Slowest relaxation of a stirred mixture of 3 species

N particles react by
2A ⇌ A + B, k = 1 forward, 1 back
2A ⇌ B + C, k = 1 forward, 3 back
2A ⇌ 2C, k = 1 forward, 9 back
A + B ⇌ B + C, k = 1 forward, 3 back
A + C ⇌ 2B, k = 6 forward, 2 back
B + C ⇌ 2C, k = 1 forward, 3 back
at rates k·nn′/N, or k·n(n − 1)/N for like reactants. Bound the master equation's least nonzero decay rate Δ, over all compositions, as N → ∞.

All bounds are rounded outwards (lower ones down, upper ones up). The percentage width comes from the printed bounds.

Write dp/dt = −Hp/N. Detailed balance holds at A:B:C = 3:3:1, so H is similar to a sum of positive terms hᵢⱼ, one for each pair of particles. Two particles: H = [[6,−1,−3,−18], [−2,2,−3,0], [−2,−1,7,−6], [−2,0,−1,24]] on AA,AB,BC,CC; H = [[6,−4], [−6,4]] on AC,BB. So a pair term has norm at most 25.974.

Upper bounds. The fractions obey a′ = −5a² − 6ac + 2b² + 9bc + 18c², b′ = 2a² − ab + 12ac − 4b² − 4bc + 3c², c′ = 3a² + ab − 6ac + 2b² − 5bc − 21c². Near an equilibrium, linear observables are eigenfunctions up to an error of order 1/√N, so each nonzero eigenvalue x of the linearized dynamics is at least Δ. Its matrix is minus the Jacobian. For example, by composition A:B:C,
3:3:1 has [[36,−21,−45], [−21,31,−30], [−15,−10,75]]/7, x(7x² − 142x + 675) = 0, so Δ ≤ (71 − 2√79)/7 ≤ 7.6034.

Lower bounds. H² sums products of pair terms that coincide (≥ 0), share one particle (T) or are disjoint (R ≥ 0). If T + tR ≥ κH for n particles and some fixed t, averaging over the n-subsets of N particles gives T + tR(n − 3)/(N − 3) ≥ κH(N − 2)/(n − 2). For large N the left side is at most H², so Δ ≥ κ/(n − 2). For n = 3, κ is the least generalized eigenvalue away from the zero mode. On the class of connected states on which H acts:
AAA,AAB,AAC,ABB,ABC,ACC,BBB,BBC,BCC,CCC: H = [[18,−2,0,0,−3,−18,0,0,0,0], [−6,10,0,−2,−3,0,0,−6,−18,0], [0,0,18,−4,−1,0,0,0,−6,−54], [0,−2,−12,8,0,0,0,−6,0,0], [−6,−2,−2,0,15,−6,−12,0,−6,0], [−6,0,0,0,−1,36,0,−4,0,0], [0,0,0,0,−6,0,12,0,0,0], [0,−2,0,−2,0,−12,0,18,−6,0], [0,−2,−2,0,−1,0,0,−2,38,−18], [0,0,−2,0,0,0,0,0,−2,72]], T = [[222,−40,6,4,−57,−432,36,84,54,0], [−120,72,66,−14,−18,144,36,−84,−288,324], [6,22,294,−64,−22,6,12,36,−186,−3186], [12,−14,−192,70,18,72,0,−102,90,648], [−114,−12,−44,12,202,−48,−204,48,−228,54], [−144,16,2,8,−8,720,12,−176,30,0], [36,12,12,0,−102,36,96,0,36,0], [84,−28,36,−34,24,−528,0,240,−150,108], [18,−32,−62,10,−38,30,12,−50,800,−1422], [0,4,−118,8,1,0,0,4,−158,3474]], κ = −3.329
That proves nothing.

Lower bounds on Δ as n grows. Knabe's version uses only the n-particle gap ε and the pair term's norm, and the other columns are κ/(n − 2):
n | largest matrix | gap ε of H ≥ | Knabe (ε − 25.974)/(n − 2) | t = 0 | t = 1 | t = 100 | seconds
3 | 10 | 4.171 | none | fails (≈ −3.3) | fails (≈ −3.3) | fails (≈ −3.3) | 0.02
4 | 15 | 11.23 | none | fails (≈ −1.3) | 1.24 | 5.69 | 0.02
5 | 21 | 20.73 | none | 0.620 | 3.98 | 7.581 | 0.03
7 | 36 | 43.98 | 3.6012 | 2.47 | 6.83 | 7.593 | 0.03
10 | 66 | 67.11 | 5.142 | 3.55 | 7.17 | 7.5976 | 0.05
15 | 136 | 105.2 | 6.09 | 4.29 | 7.35 | 7.6000 | 0.09
25 | 351 | 181.3 | 6.75 | 4.82 | 7.47 | 7.6015 | 0.6

So 7.6015 ≤ Δ ≤ 7.6034, a width of 0.025% of the upper bound. A worst state (uncertified) at n = 25, t = 100 has mean composition 43:43:14%, against 43:43:14% for the best equilibrium above.